A pentagon in the magnetic field B = 1.2

The vertices are (0, 0), (6, 3), (6, 4), (3, 5) and (0, 2). Bound the lowest eigenvalue λ₁ of the continuum (−i∇ − A)², with curl A = B and hard walls.

Bounds, including that on |A|, are rounded outwards (lower ones down, upper ones up). Percentages come from the printed bounds.

The flux is 1.2×15/2π = 2.86 quanta. Take A = B(0.2x − 0.6y + 1.2, 0.4x − 0.2y − 0.6).

corner | A/B | squared
(0, 0) | (1.2, −0.6) | 1.8
(6, 3) | (0.6, 1.2) | 1.8
(6, 4) | (0, 1) | 1
(3, 5) | (−1.2, −0.4) | 1.6
(0, 2) | (0, −1) | 1

So |A| ≤ 1.35B, and by the triangle inequality no √λₙ moves faster than 1.35 per unit of B. If the bound so carried for level n exceeds Ritz value n − 1, Lehmann–Goerisch restores tight lower bounds below n. Each step thus spends at least one level. At B = 0, where Lehmann–Goerisch starts the chain from Liu's bound on a higher level, 1.7639 ≤ λ₁ ≤ 1.7640. Each row carries one bound to the next field, checks it against the Ritz value below it, and encloses λ₁ there.

at the old B | new B | carried bound | Ritz | λ₁
λ₁₇ ≥ 18.67 | 0.07 | (√18.67 − 0.0945)² ≥ 17.86 | λ₁₆ ≤ 17.73 | 1.764 to 1.765
λ₁₆ ≥ 17.63 | 0.16 | (√17.63 − 0.1215)² ≥ 16.62 | λ₁₅ ≤ 16.49 | 1.768 to 1.769
λ₁₅ ≥ 16.40 | 0.22 | (√16.40 − 0.081)² ≥ 15.75 | λ₁₄ ≤ 15.62 | 1.772 to 1.773
λ₁₄ ≥ 15.55 | 0.29 | (√15.55 − 0.0945)² ≥ 14.81 | λ₁₃ ≤ 14.73 | 1.778 to 1.779
λ₁₃ ≥ 14.66 | 0.41 | (√14.66 − 0.162)² ≥ 13.44 | λ₁₂ ≤ 13.32 | 1.793 to 1.794
λ₁₂ ≥ 13.28 | 0.46 | (√13.28 − 0.0675)² ≥ 12.79 | λ₁₁ ≤ 12.74 | 1.801 to 1.802
λ₁₁ ≥ 12.67 | 0.57 | (√12.67 − 0.1485)² ≥ 11.63 | λ₁₀ ≤ 11.59 | 1.821 to 1.822
λ₁₀ ≥ 11.50 | 0.64 | (√11.50 − 0.0945)² ≥ 10.86 | λ₉ ≤ 10.77 | 1.836 to 1.837
λ₉ ≥ 10.75 | 0.76 | (√10.75 − 0.162)² ≥ 9.713 | λ₈ ≤ 9.626 | 1.866 to 1.867
λ₈ ≥ 9.608 | 0.87 | (√9.608 − 0.1485)² ≥ 8.709 | λ₇ ≤ 8.624 | 1.897 to 1.898
λ₇ ≥ 8.618 | 1.02 | (√8.618 − 0.2025)² ≥ 7.470 | λ₆ ≤ 7.391 | 1.947 to 1.948
λ₆ ≥ 7.381 | 1.12 | (√7.381 − 0.135)² ≥ 6.665 | λ₅ ≤ 6.595 | 1.984 to 1.985
λ₅ ≥ 6.588 | 1.2 | (√6.588 − 0.108)² ≥ 6.045 | λ₄ ≤ 5.454 | 2.01605 to 2.01607

After 13 steps with 741 quintic functions (1.8 s), 2.01605 ≤ λ₁ ≤ 2.01607, a width of 0.0079% of the magnetic shift, which is about 2.01607 − 1.7639 = 0.25217. Also 2.946 ≤ λ₂ ≤ 2.947 and 4.099 ≤ λ₃ ≤ 4.100. The Landau bound λ₁ ≥ B reaches 60% of λ₁, and the diamagnetic bound, which is the field-free 1.7639, reaches 87%. Uncertified, the field-free state has the position covariance C ≈ [0.684, 0.256; 0.256, 0.394], so its shift B² det C/tr C ≈ 0.272 in the best linear gauge is 1.08 times the true one.